The magnetization curve of the spin-1 XXZ bond-alternating chain with single-ion anisotropy

Each cell n ∈ ℤ has spins aₙ and bₙ of length 1 (ħ = 1), and

H = H₀ − h Sᶻ_total, with H₀ = Σₙ [aˣₙbˣₙ + aʸₙbʸₙ + 1.5 aᶻₙbᶻₙ + 2 [bˣₙaˣₙ₊₁ + bʸₙaʸₙ₊₁ + (aᶻₙ)² + (bᶻₙ)²] + 3 bᶻₙaᶻₙ₊₁].

Bound M, the ground state's Sᶻ per cell, for h ≥ 0.

Bounds on energies, M and h are rounded outwards (lower ones down, upper ones up). Widths come from the printed bounds.

Let e(h) be the ground-state energy per cell. At h = 6.75, the translates of

K = aˣ₂bˣ₂ + aʸ₂bʸ₂ + 1.5 aᶻ₂bᶻ₂ + bˣ₁aˣ₂ + bʸ₁aʸ₂ + bˣ₂aˣ₃ + bʸ₂aʸ₃ + 1.5 bᶻ₁aᶻ₂ + 1.5 bᶻ₂aᶻ₃ + 2.25 (aᶻ₂)² − 0.25 (aᶻ₃)² − 0.25 (bᶻ₁)² + 2.25 (bᶻ₂)² − 5.125 aᶻ₂ − 1.625 aᶻ₃ − 1.625 bᶻ₁ − 5.125 bᶻ₂

add up to H. The lowest sectors of K begin at −5.654 for total Sᶻ = 0 (19 states), −6.341 for 1 (16), −6.75 for 2 (10) and −6.625 for 3 (4). So e(6.75) ≥ −6.75.

Below, L ≤ e comes in the same way from clusters of up to seven spins, with optimized weights. These are separate certificates, which are not printed, and L(6.75) = −6.65 improves on the bound from K. A matrix-product state with ⟨H₀⟩ ≤ ε and magnetization m (both rounded safely) gives e ≤ U = ε − hm, rounded up. Reversing all spins shows that M ≥ 0 for h > 0. A ground state at h is a trial state at h′, so (h′ − h)M ≤ U(h) − L(h′), and the best h′ on each side gives the last column. A cluster certificate proves M = 2 for h > 9.501.

h | ε | m | U | L | proved M
0 | −2.7253 | 0 | −2.7253 | −2.765 | within ±0.095
0.75 | −2.7013 | 0.0328 | −2.7259 | −2.796 | 0 to 0.24
1.5 | −2.5124 | 0.2078 | −2.8241 | −2.899 | 0.03 to 0.38
2.25 | −2.2392 | 0.3534 | −3.0343 | −3.106 | 0.18 to 0.53
3 | −1.8353 | 0.507 | −3.3563 | −3.428 | 0.33 to 0.68
3.75 | −1.2748 | 0.6728 | −3.7978 | −3.862 | 0.49 to 0.85
4.5 | −0.4396 | 0.8741 | −4.373 | −4.432 | 0.68 to 1.01
5.25 | 0.1427 | 1 | −5.1073 | −5.13 | 0.90 to 1.03
6 | 0.1427 | 1 | −5.8573 | −5.875 | 0.969 to 1.057
6.75 | 0.1427 | 1 | −6.6073 | −6.65 | 0.98 to 1.22
7.5 | 1.9639 | 1.2584 | −7.4741 | −7.521 | 1.09 to 1.42
8.25 | 3.2849 | 1.4261 | −8.4804 | −8.533 | 1.27 to 1.56
9 | 5.0834 | 1.634 | −9.6226 | −9.649 | 1.45 to 1.84
9.75 | 8.5 | 2 | −11 | −11 | 2

The trial energy 0.1427 − h exceeds L(5.25) by at most 0.0227 and L(6.75) by at most 0.0427, so 1 − 0.0227/(h − 5.25) ≤ M ≤ 1 + 0.0427/(6.75 − h) in between. For 5.625 ≤ h ≤ 6.375, this keeps M within 0.93 to 1.12, where 1 is 1/2 of saturation. The trial state at h = 5.25 has, averaged over n, ⟨aᶻₙ⟩ = 0.500, ⟨bᶻₙ⟩ = 0.500, ⟨aˣₙbˣₙ + aʸₙbʸₙ⟩ = −0.414, ⟨aᶻₙbᶻₙ⟩ = 0.206, ⟨bˣₙaˣₙ₊₁ + bʸₙaʸₙ₊₁⟩ = −0.954, ⟨bᶻₙaᶻₙ₊₁⟩ = 0.026, ⟨(aᶻₙ)²⟩ = 0.519 and ⟨(bᶻₙ)²⟩ = 0.519.

At h = 6, the rows 5.25 and 6.75 give (−5.13 + 5.8573)/0.75 ≤ M ≤ (−5.8573 + 6.65)/0.75. That interval depends on the cluster (a run of sites in the order a₁, b₁, a₂, …) as follows.

best of up to three clusters of each length, by the sum of both L | L(5.25) | L(6.75) | M(6) | width, as a part of saturation | time
a₁b₁a₂ | −5.34 | −6.935 | 0.68 to 1.44 | 38% | 0.05 s
b₁…a₃ | −5.254 | −6.75 | 0.80 to 1.20 | 20% | 0.2 s
a₁…a₃ | −5.165 | −6.698 | 0.92 to 1.13 | 11% | 0.2 s
b₁…a₄ | −5.152 | −6.656 | 0.94 to 1.07 | 6.5% | 0.6 s
first table (up to 7 spins) | −5.13 | −6.65 | 0.969 to 1.057 | 4.4% | 3 s

The rounded table can't prove an exactly flat plateau, but it limits how wide one can be. A state of magnetization M has ⟨H₀⟩ ≥ L + hM for every row of the first table. To be a ground state it must lie at or below every trial energy, which is possible only between the fields listed here for chosen values of M.

M | ⟨H₀⟩ ≥ | lowest h | highest h
0 | −2.765 | 0 | (−2.5124 + 2.765)/0.2078 ≤ 1.22
1 | 0.125 | (0.125 + 0.4396)/(1 − 0.8741) ≥ 4.48 | (1.9639 − 0.125)/(1.2584 − 1) ≤ 7.12